Sharing the kinetic energy among the terms of the potential √r + r + 2r^(3/2) + r⁴

In the continuum in three dimensions, H = −∇² + V(r) (ħ = 1, mass ½), with V(r) = √r + r + 2r^(3/2) + r⁴. Bound the lowest level E for ℓ = 1, ℓ = 3 and ℓ = 5 by splitting H into four one-term problems. Errors, in brackets, are relative to the kinetic energy.

Bounds are rounded outwards (lower ones down, upper ones up), and the scaled levels ε are rounded down. Errors come from the printed numbers.

Give each term a share x of T = −∇². The lowest level of a sum is at least the sum of the lowest levels, which by scaling are x^(1/5) ε for √r, x^(1/3) ε for r, 2^(4/7) x^(3/7) ε for 2r^(3/2) and x^(2/3) ε for r⁴. Each ε is the level for coefficients of unit size. It depends on λ, where the centrifugal term is (λ² − ¼)/r². Validated node counts bound ε from below. The best shares make ⟨T⟩ equal in the pieces' own ground states. Next, λ²/r² can have its own shares y, so that a piece's kinetic part is proportional to x(−d²/dr² − 1/(4r²)) + yλ²/r², and its own λ is λ√(y/x). The best y make the pieces agree on ⟨1/r²⟩ too. Moments are uncertified, as is a piece's slack, which is its energy in the true state minus its lowest level. Errors are measured from the middle of the true level's interval.

For ℓ = 1, λ = 1.5, and the true level has 11.41386 < E < 11.41387, ⟨T⟩ ≈ 5.66 and ⟨1/r²⟩ ≈ 1.47. With ε = 2.30049, 3.36125, 4.25082 and 7.10844, equal shares give 1.743 + 2.117 + 3.487 + 2.821, or E ≥ 10.16 (22%), and ⟨T⟩ ≈ 1.39, 2.82, 5.98 and 7.52. Shares 0.0435, 0.0884, 0.276 and 0.5921 give 1.2289 + 1.4973 + 3.6381 + 5.0123, or E ≥ 11.376 (0.67%), with ⟨T⟩ ≈ 5.65, 5.65, 5.65 and 5.64, and ⟨1/r²⟩ ≈ 1.63, 1.58, 1.54 and 1.40. With both kinds of share:
term | x | y | own λ | ε | level | ⟨1/r²⟩ | share of slack
√r | 0.03 | 0.0532 | 1.9975 | 2.48768 | 1.2337 | 1.47 | 14%
r | 0.069 | 0.102 | 1.8238 | 3.65991 | 1.5011 | 1.47 | 20%
2r^(3/2) | 0.24 | 0.303 | 1.6854 | 4.52599 | 3.6484 | 1.47 | 36%
r⁴ | 0.661 | 0.5418 | 1.3580 | 6.61045 | 5.0161 | 1.47 | 30%
This sums to E ≥ 11.399 (0.26%), so y removes 61% of the error. The radial function r exp(−½(r/b)²) has ⟨H⟩ ≈ 2.5/b² + 1.20989√b + 1.50451b + 3.83537b^(3/2) + 8.75b⁴. At b = 0.663 that is 5.6874 + 0.9852 + 0.9975 + 2.0705 + 1.6907, so E ≤ 11.432 (0.32%). The radial function r exp(−½(r/b)^2.2) has ⟨H⟩ ≈ 3.023014/b² + 1.15795√b + 1.37532b + 3.34255b^(3/2) + 5.8655b⁴. At b = 0.731 that is 5.65725 + 0.99003 + 1.00536 + 2.08907 + 1.67484, so E ≤ 11.4166 (0.048%).

For ℓ = 3, λ = 3.5, and the true level has 20.65422 < E < 20.65423, ⟨T⟩ ≈ 11.2 and ⟨1/r²⟩ ≈ 0.691. With ε = 2.95445, 5.05092, 7.10007 and 14.9234, equal shares give 2.24 + 3.18 + 5.82 + 5.92, or E ≥ 17.1 (32%), and ⟨T⟩ ≈ 1.79, 4.24, 9.98 and 15.8. Shares 0.0254, 0.0587, 0.206 and 0.7099 give 1.4172 + 1.9630 + 5.3607 + 11.8759, or E ≥ 20.616 (0.34%), with ⟨T⟩ ≈ 11.2, 11.1, 11.2 and 11.2, and ⟨1/r²⟩ ≈ 0.742, 0.728, 0.718 and 0.678. With both kinds of share:
term | x | y | own λ | ε | level | ⟨1/r²⟩
√r | 0.015 | 0.0289 | 4.8582 | 3.29752 | 1.423658 | 0.691
r | 0.04 | 0.0649 | 4.4582 | 5.76432 | 1.971370 | 0.691
2r^(3/2) | 0.16 | 0.222 | 4.1227 | 7.94566 | 5.383388 | 0.691
r⁴ | 0.785 | 0.6842 | 3.2676 | 13.9468 | 11.868277 | 0.691
This sums to E ≥ 20.6466 (0.068%), so y removes 80% of the error. The radial function r³ exp(−½(r/b)^2.3) has ⟨H⟩ ≈ 6.29437/b² + 1.3157√b + 1.75363b + 4.73213b^(3/2) + 12.44914b⁴. At b = 0.751 that is 11.16021 + 1.14019 + 1.31698 + 3.07976 + 3.96004, so E ≤ 20.6572 (0.027%).

For ℓ = 5, λ = 5.5, and the true level has 30.73829 < E < 30.73830, ⟨T⟩ ≈ 17.4 and ⟨1/r²⟩ ≈ 0.476. With ε = 3.44244, 6.49301, 9.76623 and 23.9406, equal shares give 2.61 + 4.09 + 8.01 + 9.50, or E ≥ 24.2 (38%), and ⟨T⟩ ≈ 2.09, 5.45, 13.7 and 25.3. Shares 0.0177, 0.0439, 0.165 and 0.7734 give 1.5362 + 2.2905 + 6.7047 + 20.1715, or E ≥ 30.702 (0.21%), with ⟨T⟩ ≈ 17.4, 17.4, 17.4 and 17.4, and ⟨1/r²⟩ ≈ 0.501, 0.496, 0.492 and 0.472. With both kinds of share:
term | x | y | own λ | ε | level | ⟨1/r²⟩
√r | 0.0094 | 0.0194 | 7.9013 | 3.91745 | 1.54038 | 0.477
r | 0.028 | 0.0475 | 7.1636 | 7.57926 | 2.30151 | 0.476
2r^(3/2) | 0.12 | 0.176 | 6.6608 | 11.2574 | 6.74246 | 0.476
r⁴ | 0.8426 | 0.7571 | 5.2135 | 22.5863 | 20.14927 | 0.476
This sums to E ≥ 30.7336 (0.027%), so y removes 87% of the error. The radial function r⁵ exp(−½(r/b)^2.3) has ⟨H⟩ ≈ 9.488227/b² + 1.43511√b + 2.07771b + 6.067062b^(3/2) + 22.60885b⁴. At b = 0.738 that is 17.42097 + 1.23286 + 1.53335 + 3.84648 + 6.70662, so E ≤ 30.7403 (0.012%).